Diffusion coefficient of an exclusion process whose hops depend on four neighbours

Each site of an infinite chain is empty (0) or holds a particle (1). Strings of adjacent sites change at these rates:
001000 ⇌ 000100: 1 both ways
001001 ⇌ 000101: 1 both ways
001010 ⇌ 000110: 1 both ways
001011 ⇌ 000111: 1 both ways
011000 ⇌ 010100: 1 both ways
011001 ⇌ 010101: 1 both ways
011010 ⇌ 010110: 1 both ways
101000 ⇌ 100100: 1 both ways
101001 ⇌ 100101: 1 both ways
101010 ⇌ 100110: 1 both ways
111000 ⇌ 110100: 1 both ways
111011 ⇌ 110111: 1 both ways
In equilibrium the sites are independent, and 0, 1 have probabilities 1/3, 2/3. Particles are conserved, so there is no gap: if nothing else is conserved, hydrodynamics predicts that a wave of small wave number k relaxes at the rate Dk². Bound the Green–Kubo coefficient D.

Bounds are rounded outwards (lower ones down, upper ones up). Percentages come from the printed bounds, and the one after “at least” is rounded down.

The density is 2/3, and the particle number's variance per site is χ = 2/9. By the Varadhan–Spohn formula, Dχ is the infimum of ΣPc(d + δG)². The sum is over the forward moves, of probability P, rate c and particle displacement d, and δG is the change in any weighted count G of local patterns. G = 0 gives Dχ ≤ (2/729) + (4/729) + (4/729) + (8/729) + (4/729) + (8/729) + (8/729) + (4/729) + (8/729) + (8/729) + (8/729) + (32/729) = 98/729, so D ≤ 49/81.

Upper bounds. Let N count a pattern, with * for any site. Scaling one count optimally removes b²/A, where b = ΣPc·d·δG and A = ΣPc·δG². For G = N(1*111) − N(111*1), the flux Pc, in units of 1/59049, splits by (d, δG) as (1, −1): 1152, (1, 0): 4930, (1, 1): 1696, (1, 2): 160. The distinct gains from a pattern of up to 5 sites that contains no 0, alone or less its mirror image:
G | b | A | D ≤
N(1**11) | 32/6561 | 544/6561 | 0.6037
N(1*111) | 16/2187 | 784/19683 | 0.5989
N(1**11) − N(11**1) | 64/6561 | 0.06286 | 0.5982
N(1*111) − N(111*1) | 32/2187 | 0.05907 | 0.5887
Together, N(1*111) − N(111*1), N(1*11) − N(11*1) and N(1**11) − N(11**1) have A = [[3488,2592,1728], [2592,4752,−720], [1728,−720,3712]]/59049 and b = (32/2187, 0, 64/6561). The weights −A⁻¹b = (−0.636, 0.379, 0.214) remove b·A⁻¹b, and give D ≤ 0.5725.

Lower bounds. Take other reversible rates a, of either sign, on the same moves, such that forward minus backward rates in a window equal h(window less its last site) − h(window less its first). Then ΣPa·δG = 0 for every G, and Cauchy–Schwarz gives Dχ ≥ (ΣPad)²/Σ(Pa²/c).
With each rule padded to 6 sites, take a = 21 for 001000→000100, 14 for 001001→000101, 6 for 001010→000110, 7 for 001011→000111, 6 for 011000→010100, −1 for 011001→010101, −1 for 011010→010110, 14 for 101000→100100, 7 for 101001→100101, −1 for 101010→100110, 7 for 111000→110100, 1 for 111011→110111. Then h = 21[**1**] − 7[**1*1] − 15[**11*] + 8[**111] + 7[*1**1] + 8[*1*1*] − 8[*1*11] − 15[*11**] + 8[*111*] + 7[1**1*] − 7[1*1**] − 8[11*1*] + 8[111**], where brackets test a pattern. So Dχ ≥ (14/27)²/(3970/729), and D ≥ 0.2221.

Optimizing over all patterns, or all such rates, within a window:
sites | independent choices of a | D ≥ | D ≤ | seconds
2 | – | – | 0.6050 | <0.01
3 | – | – | 0.6050 | <0.01
4 | – | – | 0.6050 | <0.01
5 | – | – | 0.5725 | 0.01
6 | 2 | 0.2222 | 0.4707 | 0.02
7 | – | – | 0.4451 | 0.2
8 | 4 | 0.2568 | 0.4293 | 0.4
10 | 15 | 0.2811 | – | 1

So 0.2811 ≤ D ≤ 0.4293, a width of 35% of the upper bound. The uncorrelated estimate G = 0 is too high by at least 40%. With the same rates at other densities (a on 8 sites, G on 7):
density | bound from G = 0 | D ≥ | D ≤
2/11 | 0.9804 | 0.9463 | 0.9717
2/5 | 0.8464 | 0.7023 | 0.7879
6/7 | 0.6402 | 0.4751 | 0.5443
18/19 | 0.8210 | 0.7915 | 0.8007